Magnetization steps of spins 1 on an 11-site fragment of the triangular lattice

All 11 sites have spin s = 1. H = Σ J Sᵢ·Sⱼ over 16 bonds:
J = 1 on 1–2, 1–4, 1–5, 2–5, 3–4, 3–6, 4–5, 4–6, 6–7, 6–8, 7–8, 8–9, 8–10, 9–10, 9–11, 10–11
Bound the lowest energy E(S) of each total spin. With M the total Sᶻ, which M are provably the ground state's in H − hM?

Bounds on E(S) are rounded outwards (lower ones down, upper ones up), and the largest ε is rounded up. Gaps, steps and percentages come from the printed numbers.

The polarized state has E(11) = 16×1 = 16. A magnon Σ uᵢS⁻ᵢ lowers this by ε if εuᵢ = Σⱼ J sⱼ(uᵢ − uⱼ). Here Σⱼ J sⱼ is 3 on {1,5,9,10}, 2 on {2,3,7,11} and 4 on {4,6,8}, which leads to ε(ε − 3)²(ε − 4)²(ε³ − 7ε² + 10ε − 2)(ε³ − 11ε² + 34ε − 22) = 0. The largest ε is the top root of ε³ − 11ε² + 34ε − 22, just under 5.7616. With each spin split into 2s spins 1/2, magnons are bosons whose hard cores and SᶻSᶻ repulsion (J > 0) only raise the energy, so E(11 − k) ≥ 16 − 5.7616k, and ε is the saturation field.

For S = 7, split H − 4M into solvable pieces, whose minima add up to a lower bound. S(A) sums the spins on the sites A, and a ⊗ b → c gives the sizes of two spins and of their sum. M′ is a piece's own M:
  S₁·S₂ − 2M′ is least at 1 ⊗ 1 → 1: −1 − 2×1 = −3; likewise S₂·S₅, S₉·S₁₁ and S₁₀·S₁₁
  0.5 S(1,4,5)² − 2M′ is least at spin 1: 0.5×2 − 2×1 = −1; likewise S(8,9,10)²
  0.5 S(3,4,6)² − 2M′ is least at spin 1: 0.5×2 − 2×1 = −1; likewise S(6,7,8)²
The pieces' fields total 2×2 = 4 on 1, 2, 4, 5, 6, 8, 9, 10, 11; 2 on 3, 7. The field missing on single spins costs at most 2×2×1 = 4. Subtract the squares' s(s+1) terms, 12. The sum is −4×3 − 2×1 − 2×1 − 4 − 12 = −32, so at M = S, E(S) ≥ −32 + 4S.

A moment bound minimizes ⟨H⟩ requiring only ⟨O†O⟩ ≥ 0 for spin polynomials O of a given degree (at degree 3, scalars and vectors on connected sites), and that S² acts as S(S+1) in the moments used. From degree 2 it also uses two facts about a sector's lowest state: ⟨[H, Sᵢ·Sⱼ×Sₖ]⟩ = 0, and ⟨[O, [H, O]]⟩ ≥ 0 for O = Σ c Sᵢ·Sⱼ. At S = 7 the sizes are 21 (<0.1 s), 442 (0.4 s) and 1161 (2 s) moments. Certified bounds on E(S), with the pieces retuned for each S:
S | multiplets | magnons ≥ | pieces ≥ | degree 1 ≥ | degree 2 ≥ | degree 3 ≥ | trial ≤
10 | 10 | 10.238 | 10.000 | 0.668 | 10.093 | 10.238 | 10.239
9 | 55 | 4.476 | 4.200 | −3.500 | 4.989 | 5.172 | 5.194
8 | 209 | −1.285 | 0.000 | −7.097 | 0.576 | 0.797 | 0.859
7 | 605 | −7.047 | −4.000 | −10.166 | −3.174 | −3.014 | −2.962
6 | 1397 | −12.808 | −8.000 | −12.737 | −6.228 | −6.004 | −5.841
5 | 2640 | −18.570 | −11.334 | −14.828 | −8.755 | −8.523 | −8.420
4 | 4125 | −24.332 | −14.000 | −16.445 | −10.803 | −10.543 | −10.372
3 | 5313 | −30.093 | −16.000 | −17.561 | −12.374 | −12.123 | −11.972
2 | 5500 | −35.855 | −17.000 | −18.001 | −13.424 | −13.230 | −13.152
1 | 4213 | −41.616 | −18.000 | −18.001 | −13.885 | −13.678 | −13.637
0 | 1585 | −47.378 | −18.000 | −18.001 | −13.803 | −13.589 | −13.557

Relative to the spectrum's width, about 16 + 13.637 = 29.637, the worst gaps to the trial energies are 114% for magnons (at S = 0), 15% for pieces (at S = 0), 32% for degree 1 (at S = 10), 1.5% for degree 2 (at S = 4) and 0.58% for degree 3 (at S = 4).

M = S is lowest wherever its trial energy − hS is below the lower bound − hS′ of every other spin S′. That proves these steps below saturation:
  M = 1 between h = 0 and −13.23 + 13.637 = 0.407
  M = 2 between h = −13.152 + 13.678 = 0.526 and −12.123 + 13.152 = 1.029
  M = 3 between h = −11.972 + 13.23 = 1.258 and −10.543 + 11.972 = 1.429
  M = 4 between h = −10.372 + 12.123 = 1.751 and −8.523 + 10.372 = 1.849
  M = 5 between h = −8.42 + 10.543 = 2.123 and −6.004 + 8.42 = 2.416
  M = 6 between h = −5.841 + 8.523 = 2.682 and −3.014 + 5.841 = 2.827
  M = 7 between h = −2.962 + 6.004 = 3.042 and 0.797 + 2.962 = 3.759
  M = 8 between h = 0.859 + 3.014 = 3.873 and 5.172 − 0.859 = 4.313
  M = 9 between h = 5.194 − 0.797 = 4.397 and 10.238 − 5.194 = 5.044
  M = 10 between h = 10.239 − 5.172 = 5.067 and 16 − 10.239 = 5.761
The widest of these, at 7/11 of the full M, spans 12% of the saturation field. With the upper and lower bounds swapped, the same test shows that S = 0 is never lowest at any h ≥ 0.